An acceptor in a spherical valence band without spin–orbit coupling

The Luttinger parameters are γ₁ = 1 and γ₂ = γ₃ = 0.1. With spin-1 matrices J, in effective atomic units, H = 0.7p² − 0.3(p·J)² − 1/r. Enclose E, the lowest level with total angular momentum F = 1 and even parity, in the 3D continuum.

Bounds are rounded outwards (lower ones down, upper ones up), and each ε up to which W ≥ 0 is proved is rounded down. Gaps and percentages come from the printed numbers.

The bands' inverse masses are 0.8 and 1.4. The kinetic energy is ½p·Gp for a 9×9 matrix G, whose symmetric choice has eigenvalues 0.5 (×3), 1.1 (×5) and 2. The momenta commute, so 0.3iε_abc J_c can be added to G_ab for free, which makes them 0.8 (×8) and 2.6.

The kinetic energy is at least 0.4p², and the sector's lowest Coulomb level has n = 1, so E ≥ −1/(2·0.8·1²) ≥ −0.6250. From above, the trial function e^(−λr) with nℓ = 1s has ⟨H⟩ = 0.5λ² − λ, and λ = 1 gives E ≤ −0.5.

To prove E ≥ ε, show that H − ε has no negative eigenvalue. For a share t of the kinetic energy, write H − ε = [t(p² + λ²)/2 − 1/r] + W. The bracket is diagonal in the Sturmians, which are Coulomb functions with the common exponent λ and ⟨1/r⟩ = 1. Its entries are tλn − 1, with n = radial nodes + ℓ + 1, so only the first few are negative. W is a sum of squares ‖Xψ‖². Projecting each Xψ on a few Sturmians can only lower it, and leaves a finite matrix (Bazley–Fox).

Take t = 0.79, λ = 1.2 and ε = −0.5689, so that W = ½p·(G − 0.79)p + 0.0001. Drop the last term, which is positive. Let c₁ to c₁₀ be ψ's coefficients on (nℓ) = 1s, 2s, 3s, 3d, 4s, 4d, 5s, 5d, 6s, 6d. The bracket is nonnegative on all others, and on these it gives
  −0.052c₁² + 0.896c₂² + 1.844c₃² + 1.844c₄² + 2.792c₅² + 2.792c₆² + 3.74c₇² + 3.74c₈² + 4.688c₉² + 4.688c₁₀².
Projected on n ≤ 5, the term in p·(G − t)p adds
  0.1224(c₁ + (31√2/68)c₂ − (3√3/34)c₃ + (10√15/17)c₄ − (4/17)c₅ + (20√10/51)c₆ − (5√5/34)c₇ + 0.8286c₈ − (5√6/68)c₉ + 0.4059c₁₀)²
  + 0.1723(c₂ + (25√6/93)c₃ − 0.2805c₄ − (8√2/31)c₅ + (80√5/93)c₆ − (5√10/31)c₇ + 1.285c₈ − (5√3/31)c₉ + 0.6296c₁₀)²
  + 0.2032(c₃ − (4√5/21)c₄ + (3√3/10)c₅ − (2√30/35)c₆ − (√15/5)c₇ + (4√105/21)c₈ − (3√2/10)c₉ + (4√70/35)c₁₀)²
  + 0.05199(c₄ + 0.3918c₆ − 0.04408c₈ − 0.02159c₁₀)²
  + 0.1890(c₅ − (4√10/21)c₆ − (√6/3)c₉ + (8√210/63)c₁₀)²
  + 0.05854(c₆ + 0.4445c₈ − 0.05512c₁₀)²
  + 0.05798(c₈ + (√6/4)c₁₀)²
  + 0.03457(c₁₀)².
The sum has the diagonal 0.0704, 1.12, 2.12, 2.58, 3.07, 3.77, 3.92, 4.95, 4.87, 5.66. Eliminating c₁₀ down to c₁ gives the pivots 5.66, 4.84, 4.88, 3.87, 3.73, 3.01, 2.56, 2.04, 1.05, 0.032. With no negative pivots, E ≥ −0.5689.

Now every square is projected on n ≤ N + 1. The upper bound is Rayleigh–Ritz's on n ≤ N, with its own λ, and both are checked in interval arithmetic.
N | functions | λ | t | lower | upper | gap/binding | seconds, given λ
1 | 1 | 1.2 | 0.76 | −0.553 | −0.500 | 0.10 | 0.1
2 | 2 | 1.1 | 0.79 | −0.5412 | −0.500 | 0.077 | 0.1
3 | 4 | 1.1 | 0.79 | −0.5366 | −0.5303 | 0.012 | 0.1
5 | 8 | 1.1 | 0.79 | −0.5339 | −0.53180 | 0.0039 | 0.1
7 | 12 | 1.1 | 0.79 | −0.53298 | −0.532162 | 0.0015 | 0.2
10 | 18 | 1.1 | 0.79 | −0.53255 | −0.532211 | 6.4e-4 | 0.2
14 | 26 | 1.1 | 0.79 | −0.53237 | −0.532231 | 2.6e-4 | 0.2
20 | 38 | 1.1 | 0.79 | −0.532287 | −0.5322350 | 9.8e-5 | 0.2
28 | 54 | 1.1 | 0.79 | −0.532257 | −0.5322360 | 3.9e-5 | 0.2
40 | 78 | 1.1 | 0.79 | −0.5322435 | −0.5322361 | 1.4e-5 | 0.3
56 | 110 | 1.1 | 0.79 | −0.5322390 | −0.53223619 | 5.3e-6 | 0.5
80 | 158 | 1.1 | 0.79 | −0.53223718 | −0.53223619 | 1.9e-6 | 1
The binding energy obeys 0.53223619 ≤ −E ≤ 0.53223718, and relative gaps use its lower end. The earlier lower bounds fall short of the best upper one by 17% (heaviest mass) and 6.9% (the worked projection).

At N = 40 and λ = 1.1, a small t leaves more Sturmians with tλn < 1, and a large t makes W ≥ 0 fail sooner:
t | 1/(tλ) | W ≥ 0 is proved up to ε = | lower
0.08 | 11.4 | −0.0484 | −0.53293
0.2 | 4.55 | −0.1210 | −0.53241
0.4 | 2.27 | −0.2420 | −0.532296
0.79 | 1.15 | −0.4780 | −0.5322435

The best Ritz function's moments (uncertified), with the first trial's in brackets, are ⟨1/r⟩ ≈ 1.06 (1.00), ⟨r⟩ ≈ 1.42 (1.50) and ⟨p²⟩ ≈ 1.19 (1.00). The weights of ℓ = 0 and 2 are 0.9749 and 0.0251.

Other levels, bounded the same way:
sector | level | lower | upper | level − E ≥ | ≤
F = 2, odd | 1 | −0.13042 | −0.13040 | 0.40181 | 0.40184
F = 3, even | 1 | −0.05799 | −0.05798 | 0.47424 | 0.47426

Varying a factor on γ₂ and γ₃:
factor | binding at least | at most
0.3 | 0.50307 | 0.50310
0.6 | 0.51189 | 0.51193
0.9 | 0.52621 | 0.52623
1 | 0.53223 | 0.53224